Choosing N-representability conditions beyond P, Q and G: 6 electrons in 5 orbitals of the triplet [CH]=N[NH] with its N3–H5 bond stretched to 1.85 Å

The triplet CH₂N₂ (SMILES [CH]=N[NH], with its heavy atoms numbered from the left), with its N3–H5 bond stretched from 1.02 to 1.85 Å. Bond lengths in Å: C–N2 1.28. We keep 6 electrons in 5 localized ROHF/6-31G* orbitals of the triplet, and freeze the other 16. Filled in the mean field: 1 = sp(N3), 2 = σ(N3–H5). Half filled: 3 = sp(C) + sp(N2), 4 = p(C) − p(N3). Empty: 5 = σ*(N3–H5).

H = Σ h_pq E_pq + ½ Σ (pq|rs)(E_pq E_rs − δ_qr E_ps), where E_pq = a_p†a_q + b_p†b_q, and a and b annihilate up and down electrons. Our bounds are for this finite model, defined by these rounded integrals, with h_pq = h_qp, (pq|rs) = (qp|rs) = (rs|pq) and all others zero. All energies are in millihartree.
h11 = −3064, h22 = −2296, h33 = −1575, h44 = −2389, h55 = −2144, h12 = −124, h13 = −67, h15 = −36, h23 = −28, h25 = −514, h35 = −31
(11|11) = 769, (11|22) = 442, (11|33) = 225, (11|44) = 519, (11|55) = 477, (22|22) = 478, (22|33) = 204, (22|44) = 361, (22|55) = 483, (33|33) = 516, (33|44) = 307, (33|55) = 213, (44|44) = 488, (44|55) = 387, (55|55) = 516
(12|12) = 47, (13|13) = 7, (14|14) = 77, (15|15) = 56, (23|23) = 15, (24|24) = 14, (25|25) = 177, (34|34) = 10, (35|35) = 16, (45|45) = 15
(11|12) = −6, (11|13) = 43, (11|15) = −15, (11|23) = −2, (11|25) = 186, (11|35) = 4, (22|12) = 37, (22|13) = 16, (22|15) = 33, (22|23) = −31, (22|25) = 22, (22|35) = 31, (33|12) = −12, (33|13) = −25, (33|15) = −8, (33|23) = 48, (33|25) = 34, (33|35) = −34, (44|12) = 4, (44|13) = 12, (44|15) = 2, (44|23) = 15, (44|25) = 137, (44|35) = −10, (55|12) = 26, (55|13) = 18, (55|15) = 27, (55|23) = −30, (55|25) = 34, (55|35) = 30
(12|13) = 1, (12|15) = 50, (12|23) = −5, (12|25) = 3, (12|35) = 5, (13|15) = 1, (13|23) = −5, (13|25) = 9, (13|35) = 3, (14|24) = 8, (14|45) = 8, (15|23) = −5, (15|25) = −2, (15|35) = 6, (23|25) = 28, (23|35) = −12, (24|34) = 2, (24|45) = 13, (25|35) = −27

How cheaply can we bound the energy E of the lowest triplet to within 0.3? The variational 2-RDM (two-electron reduced density matrix) lower bound, or bootstrap, is a semidefinite program. Its unknowns are the one- and two-body moments (expectation values), and it minimizes ⟨H⟩ under conditions that the true state meets. The moments that it finds, the minimizer, need not be those of any state. They can be taken real, and averaged over spin rotations and the changes of orbitals' signs that leave H unchanged. For an open shell, averaging over rotations makes the program smaller but the bound weaker. We start with the sum rules ⟨N⟩ = 6, ⟨E_pq N⟩ = 6⟨E_pq⟩ and ⟨S²⟩ = 2, and with ⟨O†O⟩ ≥ 0 for every O that removes two electrons (the P condition), adds two (Q) or moves one (G). At each step we try further conditions, going on to larger ones, up to a limit, if none gains much. We shortlist them by their results, and from that list keep the cheapest that meets the target, or else the cheapest that gains at least three quarters as much as the best.

For orbital 1, say, n1 = E11, m1 = 2 − n1, q1 = n1 − 1, S1 is its spin, and z1, s1 and d1 project on zero, single and double occupation. A configuration lists the number of electrons in each orbital. The upper bound comes from a trial state, here the lowest triplet eigenvector, at −9026.177. Its main configurations, with their weights rounded down, are 22110 87.9%, 20112 9.0%, 21111 1.6%, 21012 0.38%, 20211 0.38%, 11112 0.32%. Numbers are computed in floating point unless they are called proved. Proved bounds are rounded outwards. Unproved energies and gains can be off by 1 in their last digit, as we round them so that they add up. Working uses the printed numbers, an expectation value given without working uses the unrounded moments, and a 0 may be a small number rounded.

Step 1. P, Q and G give −9030.929, which leaves a gap of 4.752. We show a few of the moments, rounded, in units of 10⁻⁴. We mostly pick ones that differ a lot from the trial state's, or that a test below depends on.
moment | meaning | trial state | minimizer
d5 | σ*(N3–H5) doubly occupied | 987 | 1104
m2n5 | holes in σ(N3–H5) times electrons in σ*(N3–H5) | 3998 | 4440
S2·S3 | spin correlation of σ(N3–H5) and orbital 3 | 25 | −319
S2·S4 | spin correlation of σ(N3–H5) and orbital 4 | −18 | 207
S4·S5 | spin correlation of orbital 4 and σ*(N3–H5) | −12 | 253
E32 | an electron from σ(N3–H5) to orbital 3 | 157 | 488
E52 | an electron from σ(N3–H5) to σ*(N3–H5) | 40 | −12
Against the trial state, the minimizer changes the terms of H that move no electrons by +9.11. Among the others, it saves most on moving an electron from σ(N3–H5) to σ*(N3–H5) (−4.11), then an electron from σ(N3–H5) to orbital 3 (−3.98), then a pair from σ(N3–H5) to σ*(N3–H5) (−2.75).

Erdahl's T1 condition is ⟨O†O + OO†⟩ ≥ 0 for any sum O of products of three annihilators. The three-body terms cancel. T2 is like T1, but for products of a creator followed by two annihilators. The negative eigenvalues of the whole T1 matrix, over spin orbitals, add up to −3827 in those units, with most weight on products of the orbitals 245 (24%), 234 (18%), 235 (17%) and 345 (17%). Those of T2 add up to −14149, led by 2†25 (8%), 5†45 (7%), 2†24 (7%) and 4†25 (7%).

To find the numbered tests, we scan thousands of simple inequalities at the minimizer, and pick a few that it breaks, favouring short ones with a large estimated gain. For contrast, we sometimes add one that it meets.

(1) While orbital 4 holds one electron, the other orbitals have spin ½ or 3/2, to make 1 in all. Then S4·S = ½(S² + S4² − (S − S4)²) is 1 or −½. So S4·S ≤ s4.
⟨S4·S⟩ = ⟨¾ s4 + S1·S4 + S2·S4 + S3·S4 + S4·S5⟩ = ¾(9950) + 15 + 207 + 2434 + 253 = 10371.5
⟨s4 − S4·S⟩ = 9950 − 10371.5 = −421.5, which is impossible. The trial state gives 206. Mixing in 421.5/627.5 ≈ 67% of the trial state would repair it, so alone it can close at most that much of the gap.

(2) An odd number of electrons in σ(N3–H5), orbital 4 and σ*(N3–H5) leaves a net spin. With Y = m2 + q4 − n5 and T = S2 − S4 + S5, Y + 2Tz is odd, so its square is at least 1, and averaging over rotations gives 3Y² + 4T² ≥ 3.
⟨Y²⟩ = ⟨1 + m2 + n5 + 2 z2 − s4 + 2 d5 + 2 m2q4 − 2 m2n5 − 2 q4n5⟩ = 10000 + 2321 + 2383 + 2(1072) − 9950 + 2(1104) + 2(−137) − 2(4440) − 2(−86) = 124
⟨T²⟩ = ⟨¾ s2 + ¾ s4 + ¾ s5 − 2 S2·S4 + 2 S2·S5 − 2 S4·S5⟩ = ¾(177) + ¾(9950) + ¾(175) − 2(207) + 2(26) − 2(253) = 6858.5
⟨3Y² + 4T² − 3⟩ = 3(124) + 4(6858.5) − 30000 = −2194, which is impossible. The trial state gives 2417.

(3) The spin of orbital 4 can couple to σ*(N3–H5) only while that holds one electron, and S4·S5 is −¾ in a singlet and ¼ in a triplet. So S4·S5 ≤ ¼ s5.
⟨¼ s5 − S4·S5⟩ = ¼(175) − 253 ≈ −209, which is impossible. The trial state gives 65. So alone it can close at most 209/274 ≈ 76% of the gap.

Braces limit O to some orbitals. Three sets in braces give the orbitals for each of O's three factors. Doublet or quartet limits O to that spin. We can ask that a few orbitals have a positive reduced density matrix, with only the electron numbers and spins that the other orbitals can complete. Its higher moments are new unknowns, shared with any other condition on those orbitals.
A condition's cost is its number of Lagrange multipliers: one for an equation or inequality, and r(r + 1)/2 for each spin block with r rows, which makes 1000 for P, Q and G. Its least eigenvalue is that of its matrix at the current minimizer, in the moments' units, with a row for each distinct product of operators. Its gain is the rise in the bound when we add it and solve again. A density matrix has a row for each allowed state. Higher moments are chosen to make the least eigenvalue as large as possible, even where kept conditions share them.
To search for good orbitals for a type of condition, we estimate the gains of many choices, solve with up to three of the most promising, and list the best. Other candidates may just take the orbitals of a numbered test. In all we solve with 11 conditions, and list 8.
condition | cost | least eigenvalue | gain
(1) alone | 1 | – | 0.450
(3) alone | 1 | – | 0.358
quartet T2 on {2,3} | 3 | −125 | 0.132
(1) for every choice of orbitals | 5 | – | 0.706
T1 on {4}{2,5}{2,5} | 11 | −432 | 1.837
(2) for every choice of orbitals | 30 | – | 0.204
T2 on {2,5}†{4}{2,4,5} | 65 | −505 | 1.917
density matrix of {2,4,5} | 76 | −72 | 2.071
We keep T1 on {4}{2,5}{2,5}, and the gap falls to 2.915.

Step 2.
moment | meaning | trial state | minimizer
m2q3 | holes in σ(N3–H5) times excess electrons in orbital 3 | 42 | 259
q3n5 | excess electrons in orbital 3 times electrons in σ*(N3–H5) | −39 | 191
S2·S3 | spin correlation of σ(N3–H5) and orbital 3 | 25 | −177
E52 | an electron from σ(N3–H5) to σ*(N3–H5) | 40 | −29
E32E53 | electrons from σ(N3–H5) to orbital 3 and from orbital 3 to σ*(N3–H5) | 743 | 1689

The negative eigenvalues of T1 add up to −2381, led by 234 (27%), 345 (24%), 235 (19%) and 233 (9%). Those of T2 add up to −8710, led by 2†25 (9%), 4†23 (8%), 3†45 (8%) and 5†34 (7%).

(4) An orbital that is empty or doubly occupied acts as a spin ½ (Anderson's pseudospin), which adding a pair flips. W = ¼[(n3 − 1)(n5 − 1) + (E35² + E53²)] is a product of the pseudospins of orbital 3 and σ*(N3–H5). It is ¼ or −¾ if neither is singly occupied, and otherwise 0. So W ≤ ¼(1 − s3).
⟨¼(1 − s3) − W⟩ = ⟨¼ + ¼ q3 − ¼ s3 − ¼ q3n5 − ½ E53²⟩ = 2500 + ¼(−33) − ¼(9882) − ¼(191) − ½(50) = −51.5, which is impossible. The trial state gives 36.

(5) This tests the amplitude for moving an electron from σ(N3–H5) to σ*(N3–H5) with the T2 operators u = E43a2, v = E43a5 and w = E45a3, writing (u,v) for ⟨u†v + vu†⟩.
(u,u) = ⟨½ + ½ q3 − ½ q4 − ½ m2q3 + ½ m2q4 − ½ q3q4 − 2 S3·S4⟩ = −89, which is already impossible
(v,v) = ⟨½ − ½ q3 + ½ q4 − ½ q3q4 + ½ q3n5 − ½ q4n5 − 2 S3·S4⟩ = 346
(w,w) = ⟨½ − ½ q3 + ½ q4 − ½ q3q4 + ½ q3n5 − ½ q4n5 − 2 S4·S5⟩ = 5326
(u,v) = ⟨½ E52q3 − ½ E52q4⟩ = 35
(u,w) = ⟨½ E32E53 − ½ E42E54⟩ = 1855
(v,w) = ⟨−¼ + ¼ q3 − ¼ q4 + ¼ q3q4 − ¼ q3n5 + ¼ q4n5 + S3·S4 − S3·S5 + S4·S5⟩ = −402
For O = 4u − v − w, (O,O) = 16(−89) + 346 + 5326 − 8(35) − 8(1855) + 2(−402) = −11676, which is impossible. The trial state gives 1546.

(6) An odd number of electrons in sp(N3) and σ(N3–H5) leaves a net spin. With Y = m1 + m2 − 2 q3 − 1 and T = S1 + S2, Y + 2Tz is odd, so 3Y² + 4T² ≥ 3.
⟨Y²⟩ = ⟨5 − m1 − m2 + 4 q3 + 2 z1 + 2 z2 − 4 s3 + 2 m1m2 − 4 m1q3 − 4 m2q3⟩ = 50000 − 107 − 2274 + 4(−33) + 2(23) + 2(1024) − 4(9882) + 2(72) − 4(2) − 4(259) = 9153
⟨T²⟩ = ⟨¾ s1 + ¾ s2 + 2 S1·S2⟩ = ¾(61) + ¾(227) + 2(−30) = 156
⟨3Y² + 4T² − 3⟩ = 3(9153) + 4(156) − 30000 = −1917, which is impossible. The trial state gives 503. So alone it can close at most 1917/2420 ≈ 79% of the gap.

T2′ extends T2 by letting each of its two squares add its own single annihilators, on any of the same orbitals, to O.
We solve with 17 conditions, and list 10.
condition | cost | least eigenvalue | gain
(6) alone | 1 | – | 0.083
(5) alone | 1 | – | 0.570
(5) with any coefficients | 6 | −686 | 0.647
T1 on {3}{4}{2,5} | 13 | −309 | 0.608
density matrix of {3,5} | 14 | −76 | 0.181
(4) for every choice of orbitals | 20 | – | 0.074
(6) for every choice of orbitals | 30 | – | 0.138
quartet T2 on {1,2,3} | 45 | −38 | 0.028
density matrix of {2,4,5} | 76 | −9.4 | 0.234
T2′ on {3,5} | 81 | −131 | 0.062
The last addition has cut the gain of the density matrix of {2,4,5} from 2.071 to 0.234. We keep (5) alone, and the gap falls to 2.345.

Step 3.
moment | meaning | trial state | minimizer
S3·S4 | spin correlation of orbital 3 and orbital 4 | 2322 | 2172
S3·S5 | spin correlation of orbital 3 and σ*(N3–H5) | 22 | 204
E52 | an electron from σ(N3–H5) to σ*(N3–H5) | 40 | 6
E32E53 | electrons from σ(N3–H5) to orbital 3 and from orbital 3 to σ*(N3–H5) | 743 | 1643
E42E34 | electrons from σ(N3–H5) to orbital 4 and from orbital 4 to orbital 3 | −309 | −817

The negative eigenvalues of T1 add up to −2076, led by 235 (24%), 245 (18%), 234 (16%) and 345 (16%). Those of T2 add up to −6899, led by 5†35 (9%), 3†25 (8%), 4†25 (7%) and 2†25 (7%).

(7) This tests the amplitude for moving an electron from σ(N3–H5) to σ*(N3–H5) with the T2 operators u = E42a5, v = E43a5, w = E42a3 and x = E45a5.
(u,u) = ⟨½ m2 + ½ n5 + ½ m2q4 − ½ m2n5 − ½ q4n5 − 2 S2·S4⟩ = 228
(v,v) = ⟨½ − ½ q3 + ½ q4 − ½ q3q4 + ½ q3n5 − ½ q4n5 − 2 S3·S4⟩ = 715
(w,w) = ⟨½ + ½ q3 − ½ q4 − ½ m2q3 + ½ m2q4 − ½ q3q4 − 2 S2·S4⟩ = 5013
(x,x) = ⟨½ + ½ q4 − ½ n5 + d5 − ½ q4n5⟩ = 4860
(u,v) = ⟨½ E32n5 + E42E34⟩ = −657
(u,w) = ⟨½ E53 − ½ E53m2 − ½ E53q4⟩ = 80
(u,x) = ⟨½ E52n5 + ½ E42E54⟩ = −919
(v,w) = ⟨½ E32E53 − ½ E42E54⟩ = 1751
(v,x) = ⟨½ E53n5 + ½ E43E54⟩ = 306
(w,x) = ⟨½ E52E53⟩ = 180
For O = 4u + 4v − w + x, (O,O) = 16(228) + 16(715) + 5013 + 4860 + 32(−657) − 8(80) + 8(−919) − 8(1751) + 8(306) − 2(180) = −15975, which is impossible. The trial state gives 2581.

We solve with 13 conditions, and list 6.
condition | cost | least eigenvalue | gain
(7) alone | 1 | – | 0.192
T1 on {3}{2,5}{2,3,5} | 22 | −233 | 0.718
T2 on {4}†{2,5}{3,5} | 34 | −318 | 0.385
T2 on {4}†{3,5}{2,3,5} | 42 | −322 | 0.393
quartet T2 on {1,2,3} | 45 | −6.4 | 0.015
density matrix of {2,3,5} | 76 | −39 | 0.867
We keep T1 on {3}{2,5}{2,3,5}, and the gap falls to 1.627.

Step 4.
moment | meaning | trial state | minimizer
m1 | holes in sp(N3) | 69 | 109
m1n5 | holes in sp(N3) times electrons in σ*(N3–H5) | 125 | 199
E52 | an electron from σ(N3–H5) to σ*(N3–H5) | 40 | 22
E32n3 | an electron from σ(N3–H5) to orbital 3, times electrons in orbital 3 | −30 | 129
E42E34 | electrons from σ(N3–H5) to orbital 4 and from orbital 4 to orbital 3 | −309 | −658
Against the trial state, the minimizer changes the terms of H that move no electrons by +1.69. Among the others, it saves most on moving an electron from σ(N3–H5) to σ*(N3–H5) (−2.28), then a pair from sp(N3) to σ*(N3–H5) (−1.19).

The negative eigenvalues of T1 add up to −1025, led by 245 (23%), 234 (22%), 345 (22%) and 334 (13%). Those of T2 add up to −3387, led by 4†25 (8%), 4†35 (7%), 2†24 (7%) and 5†45 (7%).

(8) This tests the amplitude for moving an electron from σ(N3–H5) to σ*(N3–H5) with the T2′ operators u = E34a2, v = q3a4 and w = E35a4.
(u,u) = ⟨½ − ½ q3 + ½ q4 + ½ m2q3 − ½ m2q4 − ½ q3q4 − 2 S3·S4⟩ = 487
(v,v) = ⟨1 − s3⟩ = 85
(w,w) = ⟨½ + ½ q3 − ½ q4 − ½ q3q4 − ½ q3n5 + ½ q4n5 − 2 S3·S5⟩ = 5016
(u,v) = ⟨½ E32 − ½ E32n3 + ½ E42E34⟩ = −232
(u,w) = ⟨−½ E32E53 + ½ E42E54⟩ = −1499
(v,w) = ⟨½ E53 − E53m3 + ½ E53q4⟩ = 24
For O = 4u + 4v + w, (O,O) = 16(487) + 16(85) + 5016 + 32(−232) + 8(−1499) + 8(24) = −5056, which is impossible. The trial state gives 2459. So alone it can close at most 5056/7515 ≈ 67% of the gap.

(9) W = S1·S2 − 3 S1·S4 vanishes unless sp(N3) has an unpaired electron. If only orbital 2 has one too, W ≥ −¾, and if only 4 has, W ≥ −¾. If both have, W is −½ in the quartet and ½ ± ½√13 in the doublets. So, rounding down, W ≥ −(11/8) s1.
⟨(11/8) s1 + S1·S2 − 3 S1·S4⟩ = (11/8)(66) + (−27) − 3(16) = 15.75, so it holds. The trial state gives 33.

We solve with 23 conditions, and list 12. From a long list like this one we also drop some at random, but never the best of all.
condition | cost | least eigenvalue | gain
(9) alone | 1 | – | 0.000
(8) alone | 1 | – | 0.129
(8) with any coefficients | 6 | −157 | 0.131
density matrix of {4,5} | 14 | −2.8 | 0.004
T2 on {4}†{5}{2,3,5} | 18 | −94 | 0.107
T1 on {3}{4}{2,3,5} | 18 | −178 | 0.250
density matrices of {2,3,4} and {2,4,5} | 152 | −12 | 0.412
quartet T2 on {1,2,5}†{1,3,5}{2,3,5} | 171 | −3.1 | 0.012
T1 on {2,3,4,5} | 220 | −206 | 0.406
density matrices of {2,3,4}, {2,4,5} and {3,4,5} | 228 | −20 | 0.428
T2′ on {1,2,3,5}†{4}{2,5} | 387 | −147 | 0.413
T1 on {1,2,5}{2,3,5}{1,3,4,5} | 650 | −211 | 0.999
We keep T1 on {1,2,5}{2,3,5}{1,3,4,5}, and the gap falls to 0.628.

Step 5.
moment | meaning | trial state | minimizer
m1 | holes in sp(N3) | 69 | 81
q4n5 | excess electrons in orbital 4 times electrons in σ*(N3–H5) | 0 | 7
S1·S4 | spin correlation of sp(N3) and orbital 4 | 2 | 9
E52 | an electron from σ(N3–H5) to σ*(N3–H5) | 40 | 30
E54² | a pair from orbital 4 to σ*(N3–H5) | 0 | −14

The negative eigenvalues of T1 add up to −66, led by 235 (15%), 344 (13%), 244 (12%) and 445 (9%). Those of T2 add up to −316, led by 5†45 (12%), 2†24 (9%), 2†23 (5%) and 5†35 (5%).

(10) W = ¼[(n4 − 1)(n5 − 1) − (E45² + E54²)] is a product of the pseudospins of orbital 4 and σ*(N3–H5). It is ¼ or −¾ if neither is singly occupied, and otherwise 0. So W ≤ ¼(1 − s4).
⟨¼(1 − s4) − W⟩ = ⟨¼ + ¼ q4 − ¼ s4 − ¼ q4n5 + ½ E54²⟩ = 2500 + ¼(4) − ¼(9996) − ¼(7) + ½(−14) = −6.75, which is impossible. The trial state gives 0.

We solve with 14 conditions, and list 9.
condition | cost | least eigenvalue | gain
T2 on {2,3,5}†{4}{4} | 6 | −1.7 | 0.001
(10) for every choice of orbitals | 20 | – | 0.009
T1 on {4}{1,2,3,5}{1,2,3,5} | 157 | −6.2 | 0.038
density matrices of {2,3,4}, {2,4,5} and {3,4,5} | 228 | −1.7 | 0.061
quartet T2 on {1,2,3,5} | 300 | −0.36 | 0.001
density matrix of {2,3,4,5} | 361 | −2.4 | 0.354
T2′ on {3,4,5} | 606 | −9.7 | 0.010
all of T1 | 875 | −10 | 0.047
quartet T2 | 1275 | −1.1 | 0.005
We keep the density matrix of {2,3,4,5}, and the gap falls to 0.274.

These five additions cost 1045, and meet the target. Leaving out each addition in turn would lose 0.000, 0.000, 0.000, 0.193 and 0.354. So T1 on {3}{2,5}{2,3,5}, the costliest that the target can spare, could now be dropped, which would save 22 and leave a gap of 0.274. For comparison, P, Q and G would leave 0.581 with all of T1 at a cost of 875, or 0.048 with all of T2′ at a cost of 10455.

For the member of the multiplet with Sz = S, which S₊ annihilates, instead of the average over rotations, P, Q and G alone would cost 2795 and leave an energy gap of 0.001.

For the conditions that we kept, the Lagrange multipliers write H as a constant plus terms with nonnegative expectation values (a sum-of-squares certificate, too long to print). Rounding them and the trial state, checking in exact arithmetic and rounding the result outwards proves −9026.451 ≤ E ≤ −9026.176.
Evaluating the certificate in the trial state shows where the remaining gap is, rounded so as to add up: 0.090 in Q, 0.102 in G, 0.059 in T1 on {1,2,5}{2,3,5}{1,3,4,5} and 0.023 in the density matrix of {2,3,4,5}. The other conditions have under 0.001 each.